Raising a lower bound with dressed operators: 10 electrons in 8 orbitals of the molecule CN=NCl with its C–N2–N3–Cl dihedral at 0°

The molecule CH₃ClN₂ (SMILES CN=NCl, with its heavy atoms numbered from the left), with its C–N2–N3–Cl dihedral at 0°. Bond lengths in Å: C–N2 1.42; N2–N3 1.17; N3–Cl 1.82. We keep 10 electrons in 8 delocalized RHF/6-31G* orbitals, named by their main parts, and freeze the other 30. Filled in the mean field: 1 = σ(C–N2) + sp(N2), 2 = σ(N3–Cl) − sp(N2), 3 = π(N2–N3), 4 = σ(C–N2) − σ(N3–Cl) − sp(N2), 5 = p(Cl). Empty: 6 = π*(N2–N3), 7 = σ*(N3–Cl), 8 = σ*(C–N2).

Let a_p and b_p remove an up and a down electron from orbital p, and E_pq = a_p†a_q + b_p†b_q. Then H = Σ h_pq E_pq + ½ Σ (pq|rs) (E_pq E_rs − δ_qr E_ps) is defined by these rounded integrals, with h_pq = h_qp and (pq|rs) = (qp|rs) = (rs|pq). Any others are set to zero. That can drop small repulsion integrals, apart from their mean field, which we add to h. With that and the rounding, this H is only a model of the active space. Energies are in millihartree.
h11 = −4575, h22 = −4182, h33 = −4051, h44 = −3951, h55 = −3149, h66 = −3857, h77 = −3431, h88 = −3219, h12 = 15, h14 = −20, h17 = −147, h18 = 544, h24 = −210, h27 = −230, h28 = 14, h35 = 325, h36 = −210, h47 = 207, h48 = 210, h56 = 224, h78 = −114
(11|11) = 771, (11|22) = 331, (11|33) = 408, (11|44) = 482, (11|55) = 221, (11|66) = 481, (11|77) = 309, (11|88) = 650, (22|22) = 516, (22|33) = 432, (22|44) = 405, (22|55) = 350, (22|66) = 441, (22|77) = 482, (22|88) = 327, (33|33) = 500, (33|44) = 402, (33|55) = 286, (33|66) = 523, (33|77) = 416, (33|88) = 383, (44|44) = 493, (44|55) = 290, (44|66) = 443, (44|77) = 362, (44|88) = 431, (55|55) = 466, (55|66) = 269, (55|77) = 351, (55|88) = 221, (66|66) = 584, (66|77) = 431, (66|88) = 441, (77|77) = 494, (77|88) = 314, (88|88) = 628
(13|13) = 24, (14|14) = 61, (16|16) = 42, (17|17) = 20, (18|18) = 134, (23|23) = 20, (24|24) = 132, (26|26) = 18, (27|27) = 119, (28|28) = 16, (34|34) = 15, (35|35) = 56, (36|36) = 151, (46|46) = 20, (47|47) = 67, (48|48) = 42, (56|56) = 29, (67|67) = 17, (68|68) = 20, (78|78) = 43
(11|14) = 35, (11|18) = −100, (11|24) = 134, (11|35) = −89, (11|36) = 131, (11|47) = −109, (11|56) = −79, (11|78) = −75, (22|17) = 17, (22|18) = −47, (22|24) = −43, (22|27) = 71, (22|35) = −18, (22|36) = −54, (22|48) = −34, (22|78) = 59, (33|17) = 24, (33|18) = −75, (33|24) = 43, (33|27) = 85, (33|35) = −76, (33|36) = −27, (33|47) = −46, (33|48) = −47, (33|56) = −23, (33|78) = 33, (44|12) = −19, (44|14) = −32, (44|17) = 32, (44|18) = −80, (44|24) = 88, (44|28) = −22, (44|35) = −51, (44|36) = 71, (44|47) = −61, (44|48) = −45, (44|56) = −44, (55|18) = −20, (55|24) = −82, (55|27) = −45, (55|35) = 67, (55|47) = 68, (55|56) = 35, (55|78) = 36, (66|17) = 34, (66|18) = −101, (66|24) = 73, (66|27) = 93, (66|35) = −95, (66|47) = −74, (66|48) = −53, (66|56) = −39, (66|78) = 25, (77|18) = −30, (77|24) = −52, (77|27) = 87, (77|28) = 24, (77|36) = −81, (77|48) = −20, (77|56) = 18, (77|78) = 63, (88|14) = 52, (88|18) = −41, (88|24) = 103, (88|35) = −74, (88|36) = 92, (88|47) = −88, (88|56) = −60, (88|78) = −69
(12|14) = 26, (12|24) = −18, (13|16) = 31, (13|68) = −18, (14|17) = −29, (14|18) = 21, (14|24) = −23, (15|16) = −15, (16|38) = −15, (16|46) = −15, (16|68) = −24, (17|18) = −36, (17|24) = 19, (18|24) = −37, (18|28) = 16, (18|35) = 27, (18|36) = −45, (18|47) = 19, (18|48) = 48, (18|56) = 26, (18|78) = −17, (23|67) = −15, (24|28) = −18, (24|35) = −61, (24|36) = 72, (24|47) = −78, (24|48) = −29, (24|56) = −44, (24|78) = −32, (27|28) = 28, (27|35) = −37, (27|36) = −73, (27|47) = −35, (27|48) = −19, (27|78) = 31, (28|36) = −28, (35|36) = −17, (35|47) = 47, (35|48) = 20, (35|56) = 28, (36|47) = −28, (36|56) = −51, (36|78) = −45, (47|56) = 29, (47|78) = 19, (48|78) = −20, (56|78) = 17

E₀ is the lowest energy of this finite-basis H for 10 electrons with total spin 0. ⟨H⟩ is linear in the moments γ_pq = ⟨E_pq⟩ and Γ(pq|rs) = ⟨E_pq E_rs⟩ − δ_qr γ_ps, the spin-free one- and two-electron reduced density matrices (RDMs). As H is real, we can take the state to be real, with γ_pq = γ_qp and Γ(pq|rs) = Γ(rs|pq) = Γ(qp|sr). Minimizing ⟨H⟩ over all values of the moments that meet a chosen set of necessary conditions is a semidefinite program, and gives a lower bound (the variational 2-RDM method, or bootstrap).

Our operators are the excitations E_pq, the triplet excitations M_pq = √6 b_p†a_q, the singlet pairs S_pq = b_q a_p + b_p a_q, the triplet pairs T_pq = √6 a_q a_p, the hole pairs S† and T†, and c_p = √2 a_p and c†. The square roots only clear fractions. Averaging a state over all directions of its spin leaves γ and Γ unchanged, so we always do so, for trial states too. Then γ and Γ determine the averages of our operators' products. Normal ordering gives
⟨S_pq†S_rs⟩ = Γ(pr|qs) + Γ(ps|qr)
⟨T_pq†T_rs⟩ = Γ(pr|qs) − Γ(ps|qr)
For holes, add 2δ_pq w_rs + 2δ_rs w_pq − δ_ps w_rq − δ_rq w_ps to each Γ(pq|rs), where w = δ − γ.

The N-representability conditions that we impose are:
- Sum rules, two for the number of electrons and one for the total spin: Σ γ_pp = 10, Σ_r Γ(pq|rr) = 9γ_pq and Σ_r Γ(pr|rq) = −3γ_pq.
- Box bounds: 0 ≤ γ_pp ≤ 2, 0 ≤ Γ(pp|qq) ≤ 4, and any other γ is within ±1 and Γ within ±2.
- ⟨A†A⟩ ≥ 0 for each single operator A above.
- The square O†O has ⟨O†O⟩ ≥ 0 for every real combination O of the operators in a chosen basis, so that their moment matrix ⟨A†B⟩ is positive semidefinite. It has a block for each type of operator, and the constant 1 counts as type E. Complete blocks give the P (S, T), Q (S†, T†) and G (E, M) conditions.

This H is small enough to diagonalize, so we do that first. To make a trial state, we take the main kets of the exact lowest state, and optimize and round their amplitudes. This trial state, which we don't normalize, gives an upper bound. In its kets, pq creates the singlet pair a_p†b_q† + a_q†b_p†, and pp creates a_p†b_p†.
ψ = 200|11 22 33 44 55⟩ − 29|11 22 44 55 66⟩ − 15|11 33 44 55 77⟩ − 13|11 22 33 55 77⟩ − 12|11 22 35 44 66⟩ − 11|22 33 44 55 88⟩ + 9|11 27 36 44 55⟩ − 7|11 24 33 55 77⟩ − 6|11 22 33 44 66⟩ + 6|11 22 33 47 55⟩ − 6|11 22 33 47 56⟩ + 5|11 22 36 47 55⟩ + 5|11 27 33 44 55⟩ + 5|14 22 33 55 88⟩ − 4|11 22 33 44 56⟩ − 4|11 22 33 55 88⟩ + 4|11 44 55 66 77⟩ − 4|22 33 44 55 66⟩ + 4|22 33 44 55 78⟩ − 3|11 22 33 55 66⟩ − 3|11 22 36 55 77⟩ + 3|11 28 36 44 55⟩ − 3|11 33 44 55 78⟩ − 3|13 22 44 55 68⟩ + 2|11 22 33 48 55⟩ + 2|11 22 36 44 55⟩ + 2|11 27 33 48 55⟩ − 2|11 33 44 55 66⟩ − 2|14 22 33 55 66⟩ − 2|18 22 33 44 56⟩ + 2|18 22 36 44 55⟩ − 2|22 33 44 55 77⟩ + 2|22 44 55 66 88⟩ + |11 22 35 47 66⟩ − |11 24 33 56 77⟩ + |11 27 35 44 66⟩ − |11 33 44 55 88⟩ + |11 44 55 66 78⟩ + |12 33 44 55 88⟩ − |14 22 55 66 88⟩ − |18 22 33 47 55⟩ + |22 35 44 66 88⟩ − |27 36 44 55 88⟩
Its energy is U ≈ −23343.826, and its correlation energy, counted from its first ket, is 86. The orbitals hold 1.99, 1.98, 1.94, 1.98, 1.99, 0.08, 0.04 and 0.01 electrons, each rounded separately. By the gap we mean U minus the lower bound, and by a gain or loss a rise or fall of the lower bound. We also solve with complete blocks beforehand, and use that bound and E₀ to judge our progress and decide when to stop.

We start with these operators in the basis:
Complete blocks: E, M, T
The bound is then −23376.7.

The solver's cost grows with the size of the moment matrix, so here we add dressed operators: fixed combinations of up to 7 terms, each of which takes only one row. To find candidates, we take the matrix that each block would have if it were complete, as 1 − θ times its value at the minimizer plus θ times its value in ψ. We search it for small submatrices with a negative eigenvalue, and round the lowest eigenvectors of the most promising. There are three ways to use each: imposing only its own square, adding it to the basis as one operator, so that it can mix with the others in its block, and adding each of its terms separately. Each way includes the one before. At each step we try each candidate as one operator, and keep the one that gains most. Afterwards we compare the three ways for the winner and a random sample of the others. Choices are made before rounding, and ties or very near ties are broken arbitrarily. Gains, losses and computed bounds follow from the rounded gaps, so a very small gain or loss shows as zero. Moments, matrix entries, weights and other diagnostics are each rounded from unrounded values, so they can disagree in the last digits, or show as zero when small. Numbers are computed in floating point unless they are called proved. Proved bounds are rounded outwards, and the windows between them come from the printed numbers, as do percentages. By the minimizer we mean the optimal moments, taken near their analytic centre if they aren't unique.

The dual solution is a certificate: it writes ⟨H⟩ as the bound plus nonnegative terms, such as weighted squares. A term's slack is its value in ψ, so the slacks add up to the gap and show where the bound, or ψ, falls short. In a tight certificate, an operator's square can therefore have a large weight only if the operator nearly annihilates ψ. A certificate's split into squares isn't unique, so squares that we quote in different places can come from different splits.

Step 1. The gap is 32.9. We try 15 candidates, and show 5.
Terms with most slack, taking at most one from each block: the square of E11 + 0.88 E88 + 0.7 E44 − 4.66 + … with weight 207 has 5; the square of M16 − 0.52 M46 − 0.33 M68 − 0.32 M13 + … with weight 31 has 2.0.
The off-diagonal moments that lower the minimizer's energy most, relative to ψ, are Γ(18|18) = −0.18 (−0.11 in ψ; coefficient 134 in ⟨H⟩, counting every term with this moment), Γ(47|47) = −0.25 (−0.12 in ψ; coefficient 67 in ⟨H⟩) and γ56 = −0.057 (−0.039 in ψ; coefficient 448 in ⟨H⟩).
The minimizer has Γ(46|46) = −0.17 (−0.03 in ψ; coefficient 20 in ⟨H⟩) and Γ(26|26) = −0.19 (−0.02 in ψ; coefficient 18 in ⟨H⟩). For A = S33†, B = S44†, C = S22† and D = S66†,
⟨A†A⟩ = 4 − 4γ33 + 2Γ(33|33) = 0.07
⟨A†B⟩ = 2Γ(34|34) = −0.06, ⟨B†B⟩ = 4 − 4γ44 + 2Γ(44|44) = 0.04
⟨A†C⟩ = 2Γ(23|23) = −0.01, ⟨B†C⟩ = 2Γ(24|24) = −0.02, ⟨C†C⟩ = 4 − 4γ22 + 2Γ(22|22) = 0.03
⟨A†D⟩ = 2Γ(36|36) = −0.58, ⟨B†D⟩ = 2Γ(46|46) = −0.34, ⟨C†D⟩ = 2Γ(26|26) = −0.38, ⟨D†D⟩ = 4 − 4γ66 + 2Γ(66|66) = 3.74
So O = A + 0.9B + 0.7C + 0.3D has ⟨O†O⟩ = −0.38, against 0.12 in ψ.
θ | O | ⟨O†O⟩ | in ψ | gain from its square | as one operator | as separate terms
0 | S44† + 0.9 S22† + 0.7 S11† + 0.3 S77† + 0.2 S66† + 0.2 S88† | −0.61 | 0.29 | 4.1 | 4.1 | 6.6
0 | S33† + 0.9 S44† + 0.7 S22† + 0.3 S66† | −0.38 | 0.12 | 1.6 | 1.6 | 1.6
0.7 | S44† + 0.8 S22† + 0.7 S11† + 0.7 S33† + 0.2 S66† + 0.2 S77† + 0.1 S88† | −0.65 | 0.045 | 4.6 | 4.6 | 7.6
0.7 | S44† + 0.9 S33† + 0.8 S22† + 0.2 S66† + 0.1 S77† | −0.43 | 0.018 | 2.2 | 2.2 | 4.6
0.7 | T45† + 0.8 T25† + 0.6 T23† | −0.044 | 0.0022 | 0.2 | 0.2 | 0.2
We keep S44† + 0.8 S22† + 0.7 S11† + 0.7 S33† + 0.2 S66† + 0.2 S77† + 0.1 S88†. To see why S33† and S66† go together, note that S33†|11 22 44 55 66⟩ = S66†|11 22 33 44 55⟩. These kets have amplitudes −29 and 200 in ψ, so they cancel in S33† + 0.14 S66†. Its square averages to 0.0014 in ψ, against 0.081 for S33† alone.

Step 2. The gap is 28.34. We try 13 candidates, and show 5.
Slack in each block or other part of the certificate, leaving out any that rounds to zero: single operators 1.0, E 18.3, M 8.3, S† 0.7.
θ | O | ⟨O†O⟩ | in ψ | gain from its square | as one operator | as separate terms
0 | S77 + 0.7 S88 + 0.2 S44 + 0.1 S22 − 0.1 S33 | −0.070 | 0.13 | 0.33 | 0.33 | 0.44
0 | S44† − 0.9 S33† + 0.7 S22† + 0.2 S77† + 0.1 S88† | −0.31 | 0.10 | 2.04 | 2.04 | 2.66
0.7 | S33† − S44† − 0.5 S22† + 0.1 S66† − 0.1 S77† − 0.06 S88† | −0.22 | 0.012 | 1.51 | 2.01 | 3.06
0.7 | T27† − 0.7 T47† + 0.3 T28† | −0.049 | 0.0050 | 0.94 | 0.94 | 1.42
0.7 | T27† − 0.6 T47† + 0.3 T28† | −0.044 | 0.0041 | 1.01 | 1.01 | 1.42
We keep S44† − 0.9 S33† + 0.7 S22† + 0.2 S77† + 0.1 S88†. Since S22† puts an electron into the nearly full σ(N3–Cl) − sp(N2), it nearly annihilates ψ, and its square averages to only 0.025 there.

Step 3. The gap is 26.30. We try 15 candidates, and show 6.
The minimizer has γ77 = 0.069 (0.043 in ψ). For A = T27† and B = T47†,
⟨A†A⟩ = 6 − 3γ22 − 3γ77 + Γ(22|77) − Γ(27|72) = 0
⟨A†B⟩ = −3γ24 + Γ(24|77) − Γ(27|74) = 0.021, ⟨B†B⟩ = 6 − 3γ44 − 3γ77 + Γ(44|77) − Γ(47|74) = 0
So O = A − B has ⟨O†O⟩ = −0.042, against 0.014 in ψ.
θ | O | ⟨O†O⟩ | in ψ | gain from its square | as one operator | as separate terms
0.7 | S66 − 0.5 S88 + 0.15 S33 − 0.1 S35 − 0.07 S14 + 0.04 S55 + 0.03 S22 | −0.039 | 0.0093 | 0.14 | 0.14 | 0.34
0.7 | S66 − 0.6 S88 + 0.15 S33 − 0.1 S35 − 0.07 S14 + 0.04 S55 | −0.027 | 0.0074 | 0.05 | 0.05 | 0.11
0.7 | S33† − S35† − 0.9 S14† − 0.8 S55† + 0.6 S11† + 0.2 S66† | −0.17 | 0.005 | 0.30 | 0.32 | 1.74
0 | T27† − 0.8 T47† + 0.3 T28† | −0.047 | 0.0061 | 0.72 | 0.72 | 1.24
0 | T27† − T47† | −0.042 | 0.014 | 0.38 | 0.38 | 0.39
0.7 | T45† − 0.6 T23† − 0.4 T25† + 0.4 T34† − 0.3 T13† − 0.07 T67† | −0.042 | 0.0023 | 0.14 | 0.14 | 0.64
We keep T27† − 0.8 T47† + 0.3 T28†. Since T28† puts an electron into the nearly full σ(N3–Cl) − sp(N2), it nearly annihilates ψ, and its square averages to only 0.070 there.

Step 4. The gap is 25.58. We try 15 candidates, and show 5.
The minimizer has γ77 = 0.066 (0.043 in ψ). For A = T27† and B = T28†,
⟨A†A⟩ = 6 − 3γ22 − 3γ77 + Γ(22|77) − Γ(27|72) = 0
⟨A†B⟩ = −3γ78 + Γ(22|78) − Γ(27|82) = −0.029, ⟨B†B⟩ = 6 − 3γ22 − 3γ88 + Γ(22|88) − Γ(28|82) = 0.08
So O = A + 0.3B has ⟨O†O⟩ = −0.010, against 0.0021 in ψ.
θ | O | ⟨O†O⟩ | in ψ | gain from its square | as one operator | as separate terms
0 | S66 − 0.6 S88 + 0.2 S33 − 0.1 S14 + 0.1 S22 − 0.1 S35 | −0.039 | 0.061 | 0.07 | 0.07 | 0.12
0 | S33† − 0.9 S14† − 0.8 S35† + 0.6 S11† + 0.6 S22† + 0.3 S66† | −0.18 | 0.041 | 0.60 | 0.72 | 1.24
0.7 | S55† + 0.8 S35† − 0.6 S33† − 0.1 S66† | −0.062 | 0.0013 | 0.17 | 0.17 | 1.05
0 | S33† + 0.9 S11† − 0.9 S14† − 0.8 S35† + 0.3 S66† | −0.16 | 0.036 | 0.86 | 1.04 | 1.24
0 | T27† + 0.3 T28† | −0.010 | 0.0021 | 0.51 | 0.51 | 0.52
We keep S33† + 0.9 S11† − 0.9 S14† − 0.8 S35† + 0.3 S66†.

Step 5. The gap is 24.54. We try 13 candidates, and show 6.
Off the diagonal, the energy is lowered most by γ56 = −0.064 (−0.039 in ψ; coefficient 448 in ⟨H⟩), Γ(27|36) = 0.22 (0.17 in ψ; coefficient −146 in ⟨H⟩), Γ(11|47) = 0.139 (0.109 in ψ; coefficient −218 in ⟨H⟩) and Γ(47|56) = −0.20 (−0.11 in ψ; coefficient 58 in ⟨H⟩).
The minimizer has Γ(44|55) = 3.87 (3.93 in ψ) and Γ(45|54) = −1.93 (−1.97 in ψ; coefficient 0 in ⟨H⟩). For A = T45†, B = T23†, C = T25† and D = T67†,
⟨A†A⟩ = 6 − 3γ44 − 3γ55 + Γ(44|55) − Γ(45|54) = 0
⟨A†B⟩ = Γ(24|35) − Γ(25|34) = 0.005, ⟨B†B⟩ = 6 − 3γ22 − 3γ33 + Γ(22|33) − Γ(23|32) = 0.04
⟨A†C⟩ = −3γ24 + Γ(24|55) − Γ(25|54) = 0.014, ⟨B†C⟩ = −3γ35 + Γ(22|35) − Γ(23|52) = −0.017, ⟨C†C⟩ = 6 − 3γ22 − 3γ55 + Γ(22|55) − Γ(25|52) = 0.00
⟨A†D⟩ = Γ(46|57) − Γ(47|56) = 0.30, ⟨B†D⟩ = Γ(26|37) − Γ(27|36) = −0.32, ⟨C†D⟩ = Γ(26|57) − Γ(27|56) = −0.01, ⟨D†D⟩ = 6 − 3γ66 − 3γ77 + Γ(66|77) − Γ(67|76) = 5.61
So O = A − 0.6B − 0.6C − 0.1D has ⟨O†O⟩ = −0.064, against 0.012 in ψ.
θ | O | ⟨O†O⟩ | in ψ | gain from its square | as one operator | as separate terms
0 | S77 + 0.4 S66 + 0.1 S22 − 0.1 S24 + 0.1 S44 | −0.022 | 0.032 | 0.07 | 0.07 | 0.10
0 | S11† − 0.9 S22† + 0.6 S44† + 0.5 S24† − 0.1 S78† + 0.1 S88† | −0.13 | 0.017 | 0.87 | 0.89 | 1.97
0.7 | S22† − 0.9 S11† − 0.6 S24† + 0.1 S77† + 0.1 S78† − 0.05 S88† | −0.11 | 0.004 | 0.68 | 0.89 | 1.96
0.7 | S22† − 0.9 S11† + 0.1 S78† + 0.07 S77† − 0.05 S88† | −0.076 | 0.0040 | 0.53 | 0.67 | 1.44
0 | T45† − 0.6 T23† − 0.6 T25† − 0.1 T67† | −0.064 | 0.012 | 0.46 | 0.46 | 0.68
0 | T45† − 0.5 T23† − 0.1 T67† | −0.033 | 0.014 | 0.20 | 0.20 | 0.48
We keep S11† − 0.9 S22† + 0.6 S44† + 0.5 S24† − 0.1 S78† + 0.1 S88†. Note that S11†|22 33 44 55 88⟩ = S88†|11 22 33 44 55⟩. These kets have amplitudes −11 and 200 in ψ, so they cancel in S11† + 0.055 S88†. Its square averages to 0.0053 in ψ, against 0.017 for S11† alone.

Step 6. The gap is 23.65. We try 14 candidates, and show 6.
Terms with most slack: the square of E11 + 0.88 E88 + 0.65 E44 − 4.71 + … with weight 263 has 3.9; the square of S44† + 0.67 S22† + 0.58 S11† + 0.2 S33† + … with weight 31 has 2.0; the square of M16 − 0.7 M13 + 0.44 M43 − 0.36 M46 + … with weight 17 has 1.0.
The minimizer has Γ(44|55) = 3.87 (3.93 in ψ) and Γ(45|54) = −1.93 (−1.97 in ψ; coefficient 0 in ⟨H⟩). For A = T45†, B = T23†, C = T25† and D = T67†,
⟨A†A⟩ = 6 − 3γ44 − 3γ55 + Γ(44|55) − Γ(45|54) = 0
⟨A†B⟩ = Γ(24|35) − Γ(25|34) = 0.008, ⟨B†B⟩ = 6 − 3γ22 − 3γ33 + Γ(22|33) − Γ(23|32) = 0.03
⟨A†C⟩ = −3γ24 + Γ(24|55) − Γ(25|54) = 0.011, ⟨B†C⟩ = −3γ35 + Γ(22|35) − Γ(23|52) = −0.015, ⟨C†C⟩ = 6 − 3γ22 − 3γ55 + Γ(22|55) − Γ(25|52) = 0.00
⟨A†D⟩ = Γ(46|57) − Γ(47|56) = 0.30, ⟨B†D⟩ = Γ(26|37) − Γ(27|36) = −0.31, ⟨C†D⟩ = Γ(26|57) − Γ(27|56) = −0.01, ⟨D†D⟩ = 6 − 3γ66 − 3γ77 + Γ(66|77) − Γ(67|76) = 5.61
So O = A − 0.7B − 0.5C − 0.1D has ⟨O†O⟩ = −0.066, against 0.010 in ψ.
θ | O | ⟨O†O⟩ | in ψ | gain from its square | as one operator | as separate terms
0.7 | S77 + S88 + 0.1 S22 + 0.1 S44 − 0.08 S24 + 0.07 S11 + 0.06 S14 | −0.047 | 0.010 | 0.13 | 0.13 | 0.17
0.7 | S55† + 0.6 S24† − 0.5 S14† + 0.3 S11† + 0.3 S22† + 0.06 S66† | −0.055 | 0.0020 | 0.10 | 0.14 | 1.49
0 | S55† + 0.06 S66† | −0.014 | 0.0037 | 0.15 | 0.16 | 0.25
0 | T27† + 0.3 T28† | −0.0089 | 0.0021 | 0.45 | 0.45 | 0.49
0 | T45† − 0.7 T23† − 0.5 T25† − 0.1 T67† | −0.066 | 0.010 | 0.39 | 0.39 | 0.57
0.7 | T45† − 0.7 T23† − 0.6 T25† − 0.07 T67† | −0.068 | 0.0022 | 0.41 | 0.41 | 0.57
We keep T27† + 0.3 T28†.

Step 7. The gap is 23.20. We try 14 candidates, and show 5.
The minimizer has Γ(44|55) = 3.87 (3.93 in ψ) and Γ(45|54) = −1.93 (−1.97 in ψ; coefficient 0 in ⟨H⟩). For A = T45†, B = T23†, C = T25† and D = T67†,
⟨A†A⟩ = 6 − 3γ44 − 3γ55 + Γ(44|55) − Γ(45|54) = 0
⟨A†B⟩ = Γ(24|35) − Γ(25|34) = 0.007, ⟨B†B⟩ = 6 − 3γ22 − 3γ33 + Γ(22|33) − Γ(23|32) = 0.03
⟨A†C⟩ = −3γ24 + Γ(24|55) − Γ(25|54) = 0.009, ⟨B†C⟩ = −3γ35 + Γ(22|35) − Γ(23|52) = −0.017, ⟨C†C⟩ = 6 − 3γ22 − 3γ55 + Γ(22|55) − Γ(25|52) = 0.00
⟨A†D⟩ = Γ(46|57) − Γ(47|56) = 0.29, ⟨B†D⟩ = Γ(26|37) − Γ(27|36) = −0.31, ⟨C†D⟩ = Γ(26|57) − Γ(27|56) = −0.01, ⟨D†D⟩ = 6 − 3γ66 − 3γ77 + Γ(66|77) − Γ(67|76) = 5.61
So O = A − 0.7B − 0.6C − 0.1D has ⟨O†O⟩ = −0.067, against 0.010 in ψ.
θ | O | ⟨O†O⟩ | in ψ | gain from its square | as one operator | as separate terms
0 | S77 + 0.7 S88 + 0.5 S66 + 0.1 S11 + 0.1 S22 − 0.1 S24 + 0.1 S44 | −0.076 | 0.047 | 0.23 | 0.23 | 0.33
0 | S55† + 0.06 S66† | −0.015 | 0.0037 | 0.17 | 0.19 | 0.26
0 | S24† − 0.04 S77† | −0.0058 | 0.00076 | 0.18 | 0.41 | 0.60
0 | T45† − 0.6 T23† − 0.1 T67† | −0.036 | 0.012 | 0.16 | 0.16 | 0.33
0 | T45† − 0.7 T23† − 0.6 T25† − 0.1 T67† | −0.067 | 0.010 | 0.37 | 0.37 | 0.48
We keep S24† − 0.04 S77†. Note that S24†|11 24 33 55 77⟩ = −S77†|11 22 33 44 55⟩. These kets have amplitudes −7 and 200 in ψ, so they cancel in S24† − 0.035 S77†. Its square averages to 0.00061 in ψ, against 0.0049 for S24† alone.

Step 8. The gap is 22.79. We try 13 candidates, and show 5.
The minimizer has Γ(55|55) = 1.945 (1.975 in ψ) and Γ(56|56) = −0.12 (−0.06 in ψ; coefficient 29 in ⟨H⟩). For A = S55†, B = S11† and C = S66†,
⟨A†A⟩ = 4 − 4γ55 + 2Γ(55|55) = 0
⟨A†B⟩ = 2Γ(15|15) = −0.002, ⟨B†B⟩ = 4 − 4γ11 + 2Γ(11|11) = 0.03
⟨A†C⟩ = 2Γ(56|56) = −0.24, ⟨B†C⟩ = 2Γ(16|16) = −0.23, ⟨C†C⟩ = 4 − 4γ66 + 2Γ(66|66) = 3.74
So O = A + 0.4B + 0.1C has ⟨O†O⟩ = −0.026, against 0.018 in ψ.
θ | O | ⟨O†O⟩ | in ψ | gain from its square | as one operator | as separate terms
0 | S55† + 0.8 S22† − 0.6 S14† + 0.5 S11† + 0.2 S66† + 0.1 S77† | −0.083 | 0.090 | 0.10 | 0.16 | 1.33
0 | S55† + 0.4 S11† + 0.1 S66† | −0.026 | 0.018 | 0.13 | 0.17 | 0.54
0 | T45† − 0.7 T23† − 0.1 T67† | −0.042 | 0.010 | 0.18 | 0.18 | 0.32
0.7 | T45† − 0.7 T23† − 0.5 T25† − 0.07 T67† | −0.056 | 0.0022 | 0.36 | 0.36 | 0.45
0.7 | T45† − 0.6 T23† − 0.06 T67† | −0.036 | 0.0016 | 0.20 | 0.20 | 0.32
We keep T45† − 0.7 T23† − 0.5 T25† − 0.07 T67†. Note that T23†|11 27 36 44 55⟩ = −T67†|11 22 33 44 55⟩. These kets have amplitudes 9 and 200 in ψ, so they cancel in T23† + 0.045 T67†. Its square averages to 0.0035 in ψ, against 0.015 for T23† alone.

Step 9. The gap is 22.43. We try 14 candidates, and show 4.
The minimizer has Γ(55|55) = 1.947 (1.975 in ψ) and Γ(56|56) = −0.11 (−0.06 in ψ; coefficient 29 in ⟨H⟩). For A = S55†, B = S11† and C = S66†,
⟨A†A⟩ = 4 − 4γ55 + 2Γ(55|55) = 0
⟨A†B⟩ = 2Γ(15|15) = 0.000, ⟨B†B⟩ = 4 − 4γ11 + 2Γ(11|11) = 0.03
⟨A†C⟩ = 2Γ(56|56) = −0.23, ⟨B†C⟩ = 2Γ(16|16) = −0.23, ⟨C†C⟩ = 4 − 4γ66 + 2Γ(66|66) = 3.74
So O = A + 0.4B + 0.1C has ⟨O†O⟩ = −0.022, against 0.018 in ψ.
θ | O | ⟨O†O⟩ | in ψ | gain from its square | as one operator | as separate terms
0 | S77 + 0.6 S88 + 0.4 S66 + 0.1 S11 + 0.1 S22 − 0.1 S24 + 0.1 S44 | −0.060 | 0.040 | 0.27 | 0.27 | 0.36
0 | S55† + 0.4 S11† + 0.1 S66† | −0.022 | 0.018 | 0.09 | 0.15 | 0.59
0 | S55† + 0.8 S33† + 0.4 S44† − 0.3 S12† + 0.2 S66† | −0.070 | 0.013 | 0.13 | 0.16 | 0.77
0 | T25† + 0.7 T34† − 0.6 T45† + 0.3 T13† | −0.031 | 0.0016 | 0.17 | 0.19 | 0.21
We keep S77 + 0.6 S88 + 0.4 S66 + 0.1 S11 + 0.1 S22 − 0.1 S24 + 0.1 S44. Note that S77|11 22 33 55 77⟩ = S44|11 22 33 44 55⟩. These kets have amplitudes −13 and 200 in ψ, so they cancel in S77 + 0.065 S44. Its square averages to 0.035 in ψ, against 0.050 for S77 alone.

Step 10. The gap is 22.16. We try 15 candidates, and show 4.
The minimizer has Γ(55|55) = 1.948 (1.975 in ψ) and Γ(56|56) = −0.11 (−0.06 in ψ; coefficient 29 in ⟨H⟩). For A = S55†, B = S33† and C = S66†,
⟨A†A⟩ = 4 − 4γ55 + 2Γ(55|55) = 0
⟨A†B⟩ = 2Γ(35|35) = 0.013, ⟨B†B⟩ = 4 − 4γ33 + 2Γ(33|33) = 0.083
⟨A†C⟩ = 2Γ(56|56) = −0.23, ⟨B†C⟩ = 2Γ(36|36) = −0.55, ⟨C†C⟩ = 4 − 4γ66 + 2Γ(66|66) = 3.74
So O = A + 0.7B + 0.2C has ⟨O†O⟩ = −0.038, against 0.019 in ψ.
θ | O | ⟨O†O⟩ | in ψ | gain from its square | as one operator | as separate terms
0.7 | S66 − 0.6 S88 + 0.15 S33 − 0.12 S35 − 0.07 S14 + 0.04 S55 | −0.022 | 0.0069 | 0.04 | 0.05 | 0.17
0 | S55† + 0.7 S33† + 0.2 S66† | −0.038 | 0.019 | 0.06 | 0.10 | 0.61
0 | S55† + 0.7 S33† + 0.4 S44† − 0.3 S12† + 0.2 S66† | −0.059 | 0.019 | 0.10 | 0.14 | 0.76
0 | S55† + 0.5 S35† | −0.012 | 0.0001 | 0.12 | 0.29 | 0.37
We keep S55† + 0.5 S35†. The operator S35† + 2.4 S55† puts an electron into the combination of orbitals φ3 + 2.4φ5 (where φ_p is orbital p), which already holds 2.00 electrons. So its square averages to only 0.0010 in ψ, against 0.014 for S35† alone.

Step 11. The gap is 21.87. We try 14 candidates, and show 5.
The minimizer has Γ(11|44) = 3.905 (3.933 in ψ) and Γ(22|44) = 3.87 (3.91 in ψ). For A = S14†, B = S24†, C = S22† and D = S33†,
⟨A†A⟩ = 2 − γ11 − γ44 + Γ(11|44) + Γ(14|41) = 0.010
⟨A†B⟩ = −γ12 + Γ(12|44) + Γ(14|42) = 0.006, ⟨B†B⟩ = 2 − γ22 − γ44 + Γ(22|44) + Γ(24|42) = 0.005
⟨A†C⟩ = 2Γ(12|42) = 0.008, ⟨B†C⟩ = −2γ24 + 2Γ(22|24) = −0.009, ⟨C†C⟩ = 4 − 4γ22 + 2Γ(22|22) = 0.045
⟨A†D⟩ = 2Γ(13|43) = −0.027, ⟨B†D⟩ = 2Γ(23|43) = 0.007, ⟨C†D⟩ = 2Γ(23|23) = 0.030, ⟨D†D⟩ = 4 − 4γ33 + 2Γ(33|33) = 0.084
So O = A − 0.8B − 0.5C + 0.5D has ⟨O†O⟩ = −0.027, against 0.016 in ψ.
θ | O | ⟨O†O⟩ | in ψ | gain from its square | as one operator | as separate terms
0 | S66 − 0.7 S88 − 0.6 S77 + 0.2 S33 − 0.1 S14 − 0.1 S35 − 0.1 S44 | −0.050 | 0.053 | 0.07 | 0.07 | 0.20
0.7 | S66 − 0.6 S88 + 0.15 S33 − 0.1 S35 − 0.07 S14 + 0.04 S55 + 0.02 S22 | −0.030 | 0.0080 | 0.08 | 0.08 | 0.27
0 | S66 − 0.7 S88 + 0.2 S33 − 0.12 S14 − 0.1 S35 + 0.06 S55 | −0.026 | 0.032 | 0.03 | 0.04 | 0.16
0 | S45† − 0.9 S23† + 0.1 S67† | −0.033 | 0.0026 | 0.21 | 0.21 | 0.22
0 | S14† − 0.8 S24† − 0.5 S22† + 0.5 S33† | −0.027 | 0.016 | 0.13 | 0.40 | 0.92
We keep S14† − 0.8 S24† − 0.5 S22† + 0.5 S33†. The operator S22† + 1.6 S24† puts an electron into the combination of orbitals φ2 + 1.6φ4, which already holds 1.98 electrons. So its square averages to only 0.0043 in ψ, against 0.025 for S22† alone.

Step 12. The gap is 21.47. We try 13 candidates, and show 5.
θ | O | ⟨O†O⟩ | in ψ | gain from its square | as one operator | as separate terms
0.7 | S66 − 0.5 S88 − 0.2 S77 + 0.15 S33 − 0.12 S35 − 0.06 S14 + 0.04 S55 | −0.026 | 0.0068 | 0.06 | 0.06 | 0.26
0 | S24† + 0.7 S44† − 0.6 S12† − 0.4 S47† | −0.020 | 0.0021 | 0.21 | 0.35 | 0.70
0.7 | S45† − 0.8 S23† − 0.6 S25† − 0.4 S34† + 0.1 S67† | −0.048 | 0.0020 | 0.35 | 0.35 | 0.39
0.7 | T25† + 0.6 T34† − 0.5 T45† | −0.024 | 0.0013 | 0.21 | 0.24 | 0.28
0 | T36† − 0.9 T27† | −0.024 | 0.0051 | 0.09 | 0.13 | 0.14
We keep S45† − 0.8 S23† − 0.6 S25† − 0.4 S34† + 0.1 S67†.

Step 13. The gap is 21.12. We try 14 candidates, and show 4.
Slack by part: single operators 0.5, E 12.9, M 4.7, S 0.3, S† 2.3, T† 0.4.
θ | O | ⟨O†O⟩ | in ψ | gain from its square | as one operator | as separate terms
0 | S22† − S35† + 0.9 S44† + 0.2 S77† + 0.1 S66† | −0.036 | 0.027 | 0.06 | 0.21 | 1.10
0 | S11† − 0.9 S14† − 0.5 S47† + 0.1 S66† − 0.1 S78† | −0.019 | 0.034 | 0.17 | 0.45 | 1.12
0.7 | T36† − 0.8 T27† − 0.6 T18† + 0.2 T17† − 0.1 T28† | −0.034 | 0.0020 | 0.14 | 0.22 | 0.45
0.7 | T36† − 0.5 T18† − 0.5 T27† | −0.021 | 0.0028 | 0.15 | 0.19 | 0.29
We keep S11† − 0.9 S14† − 0.5 S47† + 0.1 S66† − 0.1 S78†.

Step 14. The gap is 20.67. We try 11 candidates, and show 5.
θ | O | ⟨O†O⟩ | in ψ | gain from its square | as one operator | as separate terms
0 | S44† − 0.8 S35† + 0.6 S22† − 0.5 S12† + 0.5 S36† + 0.1 S66† + 0.1 S77† | −0.053 | 0.011 | 0.11 | 0.42 | 1.69
0 | S24† + 0.7 S44† − 0.6 S12† − 0.4 S11† | −0.026 | 0.0019 | 0.30 | 0.37 | 0.98
0.7 | S35† + 0.9 S12† − 0.9 S44† − 0.8 S33† − 0.4 S36† − 0.2 S66† − 0.06 S77† | −0.072 | 0.0048 | 0.10 | 0.28 | 1.69
0 | S24† + 0.5 S44† | −0.0078 | 0.0014 | 0.14 | 0.30 | 0.46
0 | T25† − T45† + 0.8 T26† − 0.6 T37† + 0.5 T34† + 0.4 T46† | −0.054 | 0.021 | 0.17 | 0.18 | 0.38
We keep S44† − 0.8 S35† + 0.6 S22† − 0.5 S12† + 0.5 S36† + 0.1 S66† + 0.1 S77†.

Step 15. The gap is 20.25. We try 11 candidates, and show 5.
θ | O | ⟨O†O⟩ | in ψ | gain from its square | as one operator | as separate terms
0 | S66 − 0.5 S88 + 0.15 S33 − 0.1 S14 − 0.1 S35 + 0.05 S22 + 0.05 S55 | −0.011 | 0.021 | 0.01 | 0.01 | 0.13
0.7 | S24† + 0.7 S44† − 0.6 S11† − 0.6 S14† − 0.5 S12† − 0.2 S36† − 0.04 S88† | −0.041 | 0.0026 | 0.39 | 0.75 | 1.27
0 | S24† + 0.6 S44† − 0.5 S12† − 0.3 S48† | −0.016 | 0.0037 | 0.23 | 0.40 | 0.71
0 | T18† − T36† | −0.019 | 0.0048 | 0.17 | 0.20 | 0.29
0.7 | T25† + 0.6 T34† − 0.6 T45† + 0.2 T26† − 0.1 T37† | −0.025 | 0.0009 | 0.21 | 0.23 | 0.29
We keep S24† + 0.7 S44† − 0.6 S11† − 0.6 S14† − 0.5 S12† − 0.2 S36† − 0.04 S88†.

With 15 dressed operators, the bound is −23363.33 and the gap is 19.50. We stop here to keep the program small. The operators' squares alone would leave a gap of 21.93, and their separate terms (34 operators) would leave 18.61.
For comparison, a greedy search with up to 15 plain operators, which also adds many operators at once and prunes them, picks these, with the gap after each: S11†, S22†, S24†, S44†, S66†, S77† and S88† → 25.33; S14† and S78† → 23.20; S33† → 22.32; S47† → 21.94; T27† and T28† → 21.18; S36† → 20.82; S12† → 20.53.

Completing every block, which gives all of P, Q and G, would leave a gap of 14.51. Adding the T1 and T2 conditions as well, ⟨O†O + OO†⟩ ≥ 0 for every cubic O, would leave 2.941.

The sum-of-squares certificate for the conditions that we chose, rounded to rational numbers and verified in exact arithmetic, proves E₀ ≥ −23363.33. These are some of its main squares:
weight | operator | slack
421 | E11 + 0.96 E88 + 0.48 E44 − 4.11 + … | 2.3
394 | E18 + 0.21 E48 − 0.15 E66 + 0.57 + … | 1.3
280 | E27 + 0.36 E66 + 0.34 E77 − 1.61 + … | 1.4
202 | E36 − 0.22 E77 − 0.19 E22 + 0.36 + … | 1.1
88 | M55 + 0.9 M66 + 0.89 M33 + 0.86 M22 + … | 0.6
32 | M36 + 0.33 M88 + 0.22 M66 − 0.15 M14 + … | 0.3

With the trial state, we have proved −23363.33 ≤ E₀ ≤ −23343.82, a window of 19.51, or 23% of ψ's correlation energy. Our earlier diagonalization gave E₀ ≈ −23346.24, so the lower bound is off by 17.09 and the upper by 2.42.